The transverse-field Ising model on a ring of 6 with second-neighbour bonds, at Γ = 2

With Pauli matrices on 6 sites, H = C − Γ Σ Xᵢ and C = Σ J ZᵢZⱼ over 12 bonds:
J = 1 on 1–3, 1–5, 2–4, 2–6, 3–5, 4–6
J = −1 on 1–2, 1–6, 2–3, 3–4, 4–5, 5–6
Bound the lowest energy E₀.

Bounds are rounded outwards (lower ones down, upper ones up), and the values g(b) are rounded down before they are summed. Errors come from the printed bounds.

C is least, −4, in 18 configurations, such as {1,2,3} down, which frustrates 1–3, 1–6, 3–4, 4–6. So −4 − 6×2 = −16 ≤ E₀ ≤ −12, the energy with every X = 1. Give each site half of its bonds' energy, of size at most ½Σ|J|. Xᵢ anticommutes with that, so E₀ ≥ −6×√(2² + 2²) ≥ −16.971. That ignores frustration. Sharing out only 0.35C, and bounding the rest by C's minimum, E₀ ≥ −0.65×4 − 6×√(2² + 0.7²) ≥ −15.314.

No off-diagonal element is positive, so E₀ ≥ min Hψ/ψ over configurations, for any ψ > 0 (Barta). Take ψ = r^(C/2) with r = 0.826. If flipping site i raises C by 2bᵢ, then Hψ/ψ = Σ g(bᵢ) with g(b) = −b/2 − 2×0.826ᵇ, which is at least −2.932 at b = 4, −2.365 at 2, −2 at 0, −1.932 at −2, −2.297 at −4. The worst configuration at each value of C:
C | configurations | down spins of the worst | Hψ/ψ
−4 | 18 | {1,2,3} | 2g(4) + 4g(0) ≥ −13.864
0 | 32 | {1} | 2g(2) + 2g(0) + 2g(−2) ≥ −12.594
4 | 12 | {1,3} | g(4) + 4g(−2) + g(−4) ≥ −12.957
12 | 2 | {1,3,5} | 6g(−4) ≥ −13.782
So Barta's bound is E₀ ≥ −13.864.

The eigenvector certifies −13.11522 ≤ E₀ ≤ −13.11521. It has mean X ≈ 0.93, and weight ≈ 0.58 on the 18 minima of C. Optimized Barta and Rayleigh bounds, with sizes counted after symmetry, and errors from that upper end relative to the 1.11521 that it gains below −12:
  log ψ ∝ C (1 parameter): −13.857 (67%) and −13.084 (2.8%)
  a weight per bond (2 parameters): −13.857 (67%) and −13.084 (2.8%)
  + ZᵢZⱼ at distance 2 (3 parameters): −13.195 (7.2%) and −13.11472 (0.044%)
  + any function of each bᵢ (5 parameters): −13.11529 (<0.01%) and −13.11521 (<0.01%)
Minimizing ⟨H⟩ subject only to ⟨O†O⟩ ≥ 0 needs no enumeration. It gives −13.186 (6.3%; 10 moments) with O spanned by 1 and single Paulis, −13.186 (6.3%; 18 moments) with bond ZZ too and −13.11522 (<0.01%; 67 moments) with all bond strings.

The two simple lower bounds at other fields, each retuned, with wC shared out among the sites and the rest bounded by C's minimum:
Γ | w | anticommutation ≥ | r | Barta ≥ | E₀ ≤
0.25 | 0.05 | −5.42 | 0.55 | −5.05 | −4.77
1 | 0.2 | −9.67 | 0.735 | −8.59 | −7.86
3 | 0.55 | −20.98 | 0.87 | −19.44 | −18.79
10 | 1 | −61.19 | 0.9537 | −60.55 | −60.27